A sum of squares for six Majorana fermions with seven couplings

The γᵢ are Hermitian, with γᵢγⱼ + γⱼγᵢ = 2δᵢⱼ, and act on 8 states, of both fermion parities. A string is a Hermitian product such as iγ₁γ₂, and squares to 1. Enclose the lowest eigenvalue E₀ of
  (a) H = −iγ₁γ₄ − 3iγ₁γ₆ + 3γ₁γ₂γ₄γ₆ + γ₁γ₃γ₅γ₆ − γ₂γ₃γ₅γ₆ − 3γ₂γ₄γ₅γ₆ − 3γ₃γ₄γ₅γ₆
  (b) H = iγ₁γ₄ − iγ₁γ₆ − γ₁γ₂γ₄γ₆ + γ₁γ₃γ₅γ₆ + γ₂γ₃γ₅γ₆ + γ₂γ₄γ₅γ₆ − γ₃γ₄γ₅γ₆
  (c) H = 3iγ₁γ₄ − iγ₁γ₆ − 2γ₁γ₂γ₄γ₆ − γ₁γ₃γ₅γ₆ − 2γ₂γ₃γ₅γ₆ + 2γ₂γ₄γ₅γ₆ + γ₃γ₄γ₅γ₆

Bounds are rounded outwards (lower ones down, upper ones up). Unless stated otherwise, percentages come from the rounded numbers as printed.

(a) Giving each term its own lowest eigenvalue, E₀ ≥ −15. The aim is to write the energy as a constant plus squares A†A, whose means cannot be negative. Take
  A₁ = 9γ₂γ₃γ₅γ₆ − 3γ₁γ₂ − 3γ₃γ₄ + 2γ₄γ₆ − 8γ₁γ₃γ₄γ₅
    A₁†A₁ = 167 + 86γ₁γ₃γ₅γ₆ − 54γ₂γ₄γ₅γ₆ + 84γ₂γ₃γ₄γ₅ + 156γ₁γ₂γ₄γ₆ − 18γ₁γ₂γ₃γ₄
  A₂ = 6 − iγ₁γ₄ − 3iγ₁γ₆ − γ₂γ₃γ₅γ₆ − 2γ₂γ₄γ₅γ₆ − 3γ₃γ₄γ₅γ₆ − γ₂γ₃γ₄γ₅
    A₂² = 61 − 12iγ₁γ₄ − 36iγ₁γ₆ − 12γ₂γ₃γ₅γ₆ − 24γ₂γ₄γ₅γ₆ − 36γ₃γ₄γ₅γ₆ − 12γ₂γ₃γ₄γ₅ + 8iγ₁γ₂γ₃γ₄γ₅γ₆
  A₃ = 6γ₆ − γ₃ − 6γ₁γ₂γ₄ + 2γ₂γ₄γ₅
    A₃†A₃ = 77 + 72γ₁γ₂γ₄γ₆ − 24γ₂γ₄γ₅γ₆ + 12γ₁γ₂γ₃γ₄ + 4γ₂γ₃γ₄γ₅
Let W = 2A₁†A₁ + 15A₂² + 3A₃†A₃, and compare it with the energy term by term:
operator | coefficient in W | in 180H
iγ₁γ₄ | 15·(−12) = −180 | −180
iγ₁γ₆ | 15·(−36) = −540 | −540
γ₁γ₂γ₄γ₆ | 2·156 + 3·72 = 528 | 540
γ₁γ₃γ₅γ₆ | 2·86 = 172 | 180
γ₂γ₃γ₅γ₆ | 15·(−12) = −180 | −180
γ₂γ₄γ₅γ₆ | 2·(−54) + 15·(−24) + 3·(−24) = −540 | −540
γ₃γ₄γ₅γ₆ | 15·(−36) = −540 | −540
γ₂γ₃γ₄γ₅ | 2·84 + 15·(−12) + 3·4 = 0 | 0
γ₁γ₂γ₃γ₄ | 2·(−18) + 3·12 = 0 | 0
iγ₁γ₂γ₃γ₄γ₅γ₆ | 15·8 = 120 | 0
1 | 2·167 + 15·61 + 3·77 = 1480 | 0
So 180H = W − 1480 + 12γ₁γ₂γ₄γ₆ + 8γ₁γ₃γ₅γ₆ − 120iγ₁γ₂γ₃γ₄γ₅γ₆. As ⟨W⟩ ≥ 0 and no string's mean exceeds 1 in size, E₀ ≥ (−1480 − 12 − 8 − 120)/180 = −9.

For an upper bound, start from the state with iγ₂γ₄ = iγ₃γ₅ = iγ₁γ₆ = 1. With c = cos θ and s = sin θ, U = exp(iθG/2) has U†PU = cP + i·sPG if P anticommutes with G. Apply U in turn for
  G = iγ₁γ₄, c₁ = 4/5, s₁ = 3/5
  G = iγ₁γ₅, c₂ = 12/13, s₂ = −5/13
  G = iγ₄γ₆, c₃ = 12/13, s₃ = −5/13
Only products of the fixed strings have nonzero means in the starting state, so ⟨iγ₁γ₄⟩ = ⟨γ₂γ₃γ₅γ₆⟩ = −c₁c₂s₃ = 48/169, ⟨iγ₁γ₆⟩ = c₁c₂c₃ = 576/845, ⟨γ₁γ₂γ₄γ₆⟩ = −c₂ = −12/13, ⟨γ₁γ₃γ₅γ₆⟩ = −c₁c₃ = −48/65, ⟨γ₂γ₄γ₅γ₆⟩ = −s₂ = 5/13, ⟨γ₃γ₄γ₅γ₆⟩ = s₁c₂ = 36/65. This gives ⟨H⟩ = −48/169 − 3·(576/845) + 3·(−12/13) − 48/65 − 48/169 − 3·(5/13) − 3·(36/65) = −7551/845 ≤ −8.9360.

Hence −9 ≤ E₀ ≤ −8.9360, a gap of 0.72% of the trial energy's depth below the spectrum's mean (at 0). Numerically (uncertified) E₀ ≈ −8.9616, so the lower bound has 60% of the slack. Of the unrounded lower bound's slack in the ground state, in shares rounded to add up, the squares in turn hold 28%, 19%, 13%, and the leftover terms 40%.

(b) Term by term, E₀ ≥ −7. Take
  A₁ = 1 − γ₁γ₂γ₄γ₆ + γ₁γ₃γ₅γ₆ − γ₂γ₃γ₄γ₅
    A₁² = 4 − 4γ₁γ₂γ₄γ₆ + 4γ₁γ₃γ₅γ₆ − 4γ₂γ₃γ₄γ₅
  A₂ = 5 + 2iγ₁γ₄ − 2iγ₁γ₆ + 2γ₂γ₃γ₅γ₆ + 2γ₂γ₄γ₅γ₆ − 2γ₃γ₄γ₅γ₆ + 2γ₂γ₃γ₄γ₅
    A₂² = 49 + 20iγ₁γ₄ − 20iγ₁γ₆ + 20γ₂γ₃γ₅γ₆ + 20γ₂γ₄γ₅γ₆ − 20γ₃γ₄γ₅γ₆ + 20γ₂γ₃γ₄γ₅
Let W = 5A₁² + A₂²:
operator | in W | in 20H
iγ₁γ₄ | 20 | 20
iγ₁γ₆ | −20 | −20
γ₁γ₂γ₄γ₆ | 5·(−4) = −20 | −20
γ₁γ₃γ₅γ₆ | 5·4 = 20 | 20
γ₂γ₃γ₅γ₆ | 20 | 20
γ₂γ₄γ₅γ₆ | 20 | 20
γ₃γ₄γ₅γ₆ | −20 | −20
γ₂γ₃γ₄γ₅ | 5·(−4) + 20 = 0 | 0
1 | 5·4 + 49 = 69 | 0
So 20H = W − 69. As ⟨W⟩ ≥ 0, E₀ ≥ −3.45.

For an upper bound, start from the state with iγ₂γ₄ = −1, iγ₃γ₅ = iγ₁γ₆ = 1. Apply U in turn for
  G = iγ₁γ₄, c₁ = 15/17, s₁ = 8/17
  G = iγ₁γ₅, c₂ = 12/13, s₂ = −5/13
Then ⟨iγ₁γ₄⟩ = ⟨γ₂γ₃γ₅γ₆⟩ = 0, ⟨iγ₁γ₆⟩ = c₁c₂ = 180/221, ⟨γ₁γ₂γ₄γ₆⟩ = c₂ = 12/13, ⟨γ₁γ₃γ₅γ₆⟩ = −c₁ = −15/17, ⟨γ₂γ₄γ₅γ₆⟩ = s₂ = −5/13, ⟨γ₃γ₄γ₅γ₆⟩ = s₁c₂ = 96/221. This gives ⟨H⟩ = −180/221 − 12/13 − 15/17 − 5/13 − 96/221 = −760/221 ≤ −3.4389.

Hence −3.45 ≤ E₀ ≤ −3.4389, a gap of 0.32% of the trial energy's depth below the spectrum's mean (at 0). Numerically E₀ ≈ −3.4495, so the upper bound has 95% of the slack. The squares hold 0%, 100%.

(c) Term by term, E₀ ≥ −12. Take
  A₁ = 2iγ₁γ₆ − 4γ₁γ₃γ₅γ₆ − γ₂γ₄γ₅γ₆ + 6γ₂γ₃γ₄γ₅
    A₁² = 57 + 16iγ₃γ₅ + 24iγ₁γ₂γ₃γ₄γ₅γ₆ + 8γ₁γ₂γ₃γ₄ − 48γ₁γ₂γ₄γ₆
  A₂ = 1 + 6γ₃γ₄γ₅γ₆ − 2γ₂γ₃ − γ₁γ₄ − 2γ₂γ₄ − iγ₁γ₃γ₄γ₅ + 3iγ₁γ₃γ₅γ₆
    A₂†A₂ = 56 + 12γ₃γ₄γ₅γ₆ + 36iγ₁γ₄ − 12γ₁γ₃γ₅γ₆ + 24γ₂γ₄γ₅γ₆ − 24γ₂γ₃γ₅γ₆ − 12iγ₁γ₆ − 4γ₁γ₂γ₃γ₄ − 2iγ₃γ₅ − 12iγ₁γ₂γ₃γ₄γ₅γ₆
Let W = A₁² + 2A₂†A₂:
operator | in W | in 24H
iγ₁γ₄ | 2·36 = 72 | 72
iγ₁γ₆ | 2·(−12) = −24 | −24
γ₁γ₂γ₄γ₆ | −48 | −48
γ₁γ₃γ₅γ₆ | 2·(−12) = −24 | −24
γ₂γ₃γ₅γ₆ | 2·(−24) = −48 | −48
γ₂γ₄γ₅γ₆ | 2·24 = 48 | 48
γ₃γ₄γ₅γ₆ | 2·12 = 24 | 24
iγ₃γ₅ | 16 + 2·(−2) = 12 | 0
iγ₁γ₂γ₃γ₄γ₅γ₆ | 24 + 2·(−12) = 0 | 0
γ₁γ₂γ₃γ₄ | 8 + 2·(−4) = 0 | 0
1 | 57 + 2·56 = 169 | 0
So 24H = W − 169 − 12iγ₃γ₅. Thus E₀ ≥ (−169 − 12)/24 = −181/24 ≥ −7.5417.

For an upper bound, start from the state with iγ₁γ₄ = iγ₂γ₆ = −1, iγ₃γ₅ = 1. Apply U in turn for
  G = iγ₃γ₄, c₁ = 24/25, s₁ = −7/25
  G = iγ₂γ₄, c₂ = 40/41, s₂ = 9/41
Then ⟨iγ₁γ₄⟩ = −c₁c₂ = −192/205, ⟨iγ₁γ₆⟩ = ⟨γ₁γ₃γ₅γ₆⟩ = 0, ⟨γ₁γ₂γ₄γ₆⟩ = c₁ = 24/25, ⟨γ₂γ₃γ₅γ₆⟩ = c₁c₂ = 192/205, ⟨γ₂γ₄γ₅γ₆⟩ = s₁ = −7/25, ⟨γ₃γ₄γ₅γ₆⟩ = −c₁s₂ = −216/1025. This gives ⟨H⟩ = 3·(−192/205) − 2·(24/25) − 2·(192/205) + 2·(−7/25) − 216/1025 = −7558/1025 ≤ −7.3736.

Hence −7.5417 ≤ E₀ ≤ −7.3736, a gap of 2.3% of the trial energy's depth below the spectrum's mean (at 0). Numerically E₀ ≈ −7.3959, so the lower bound has 87% of the slack. The squares hold 43%, 38%, and the leftover terms 19%.